Positive kernels for the spin-½ chain with Heisenberg couplings 1/r³ and short-range Ising bonds

Each site n ∈ ℤ has a spin Sₙ of length ½ (ħ = 1), and

H = Σₙ Σᵣ J(r) Sₙ·Sₙ₊ᵣ + Σₙ [0.5 SᶻₙSᶻₙ₊₁],

with J(r) = 1/r³ for every r ≥ 1. Bound the ground-state energy per site, e, with no cut-off on the range.

Bounds are rounded outwards (lower ones down, upper ones up), and each term of a lower bound, such as the self-energy, is rounded down. Gaps and percentages come from the printed numbers.

For a block of ℓ adjacent spins with total spin T, let Q(ℓ) = T² ≥ 0. Summed over positions, it holds each pair at distance r < ℓ with weight 2(ℓ − r), and each Sₙ² with weight ℓ. Since J = 1, 1/8, 1/27, 1/64, 1/125, 1/216, … is convex, the numbers a(ℓ) = [J(ℓ − 1) − 2J(ℓ) + J(ℓ + 1)]/2 are positive: a(4) ≈ 0.00689, a(5) ≈ 0.00213, a(6) ≈ 0.000828, a(7) ≈ 0.000376, …. Per site, the sum of a(ℓ)Q(ℓ) over ℓ ≥ 4 is ½G(0) Sₙ² + Σᵣ G(r) Sₙ·Sₙ₊ᵣ, where G equals J for r ≥ 3 and continues inwards along a straight line, G(2) = 101/1728, G(1) = 23/288 and G(0) = 175/1728. G is called a positive kernel because this operator is nonnegative. Odd blocks have half-integer spin and Q ≥ 3/4, so it is even at least (3/4)[a(5) + a(7) + …] ≥ 0.0020.

Taking that operator out of H leaves J − G = 265/288 at r = 1 and 115/1728 at r = 2, the short-range terms, and the self-energy −(175/3456) Sₙ² = −175/4608. Apart from that constant, this is the sum of the translates of

K = (265/576) (S₁·S₂ + S₂·S₃) + (115/1728) S₁·S₃ + (1/4) (Sᶻ₁Sᶻ₂ + Sᶻ₂Sᶻ₃),

and so at least K's lowest level per site. The sectors of K begin at −0.5315 for total Sᶻ = ±½ (3 states) and 2569/6912 ≈ 0.372 for ±3/2 (1). So e ≥ −0.5315 − 0.038 + 0.002 = −0.5675.

A matrix-product state of bond dimension 24, with blocks of over 49 spins bounded piecewise by Cauchy–Schwarz, gives e ≤ −0.504. It has ⟨Q(4)⟩ = 0.81, ⟨Q(5)⟩ = 0.97, ⟨Q(6)⟩ = 0.93, ⟨Q(7)⟩ = 1.06 and ⟨Q(12)⟩ = 1.20. Its Σ a(ℓ)[⟨Q(ℓ)⟩ − min Q(ℓ)] over 4 ≤ ℓ ≤ 49 is 0.00732, which is 12% of the gap from −0.504 down to −0.5675.

Using only blocks with ℓ ≥ 6 gives G(0), …, G(4) ≈ 0.0249, 0.0215, 0.0181, 0.0147, 0.01137, so J − G ≈ 0.9785, 0.1069, 0.0223, 0.0043. Sharing each remaining term unevenly among its copies on five spins gives

K = 0.18 S₁·S₂ + 0.30925 S₂·S₃ + 0.30925 S₃·S₄ + 0.18 S₄·S₅ + 0.04 S₁·S₃ + 0.0269 S₂·S₄ + 0.04 S₃·S₅ + 0.01115 S₁·S₄ + 0.01115 S₂·S₅ + 0.0043 S₁·S₅ + 0.06 Sᶻ₁Sᶻ₂ + 0.19 Sᶻ₂Sᶻ₃ + 0.19 Sᶻ₃Sᶻ₄ + 0.06 Sᶻ₄Sᶻ₅.

The sectors of K begin at −0.5222 for total Sᶻ = ±½, −0.290 for ±3/2 and 0.403 for ±5/2. So e ≥ −0.5222 − 0.0094 (self-energy) + 0.0004 (odd blocks) − 0.0001 (rounding of the couplings) = −0.5313.

Below, couplings that fit in a cluster are bounded by minimizing over density matrices with equal left and right marginals. The longer ones are each set to their least value, −0.75 J(r), or absorbed in a kernel that equals J at those distances. It is the straight line, or an optimized one that may hold any squares of weighted sums of 25 adjacent spins and reweight the odd blocks. A gap is the distance to −0.504 as a fraction of |e| ≈ 0.504.

spins | ΣJ beyond the cluster | bond by bond | gap | straight line | gap | optimized | gap | its time
3 | 0.077 | −0.615 | 22% | −0.5675 | 13% | −0.567 | 13% | 0.08 s
4 | 0.040 | −0.605 | 20% | −0.5672 | 13% | −0.567 | 13% | 0.1 s
5 | 0.024 | −0.548 | 8.7% | −0.5311 | 5.4% | −0.531 | 5.4% | 0.1 s
6 | 0.016 | −0.546 | 8.3% | −0.531 | 5.4% | −0.531 | 5.4% | 0.2 s
7 | 0.012 | −0.528 | 4.8% | −0.520 | 3.2% | −0.519 | 3.0% | 0.3 s
8 | 0.0088 | −0.527 | 4.6% | −0.520 | 3.2% | −0.519 | 3.0% | 3 s

Altogether −0.519 ≤ e ≤ −0.504. The lower bound comes from the table's optimized entry for eight spins, by a separate certificate that is not printed. On eight spins the optimized kernel leaves a gap of 0.015, 1.5 times smaller than the 0.023 from bounding far bonds one by one. The kernels there, and the uncertified means of Sₙ·Sₙ₊ᵣ, are:

r | J | straight-line G | optimized G | mean with the optimized G | in the trial state
0 | – | 0.0066 | 0.0070 | – | –
1 | 1.0 | 0.0060 | 0.0064 | −0.451 | −0.437
2 | 0.13 | 0.0054 | 0.0060 | 0.195 | 0.183
3 | 0.037 | 0.0049 | 0.0054 | −0.185 | −0.152
4 | 0.016 | 0.0043 | 0.0047 | 0.149 | 0.112
5 | 0.0080 | 0.0037 | 0.0041 | −0.185 | −0.102
6 | 0.0046 | 0.0031 | 0.0033 | 0.195 | 0.087
7 | 0.0029 | 0.0025 | 0.0027 | −0.451 | −0.083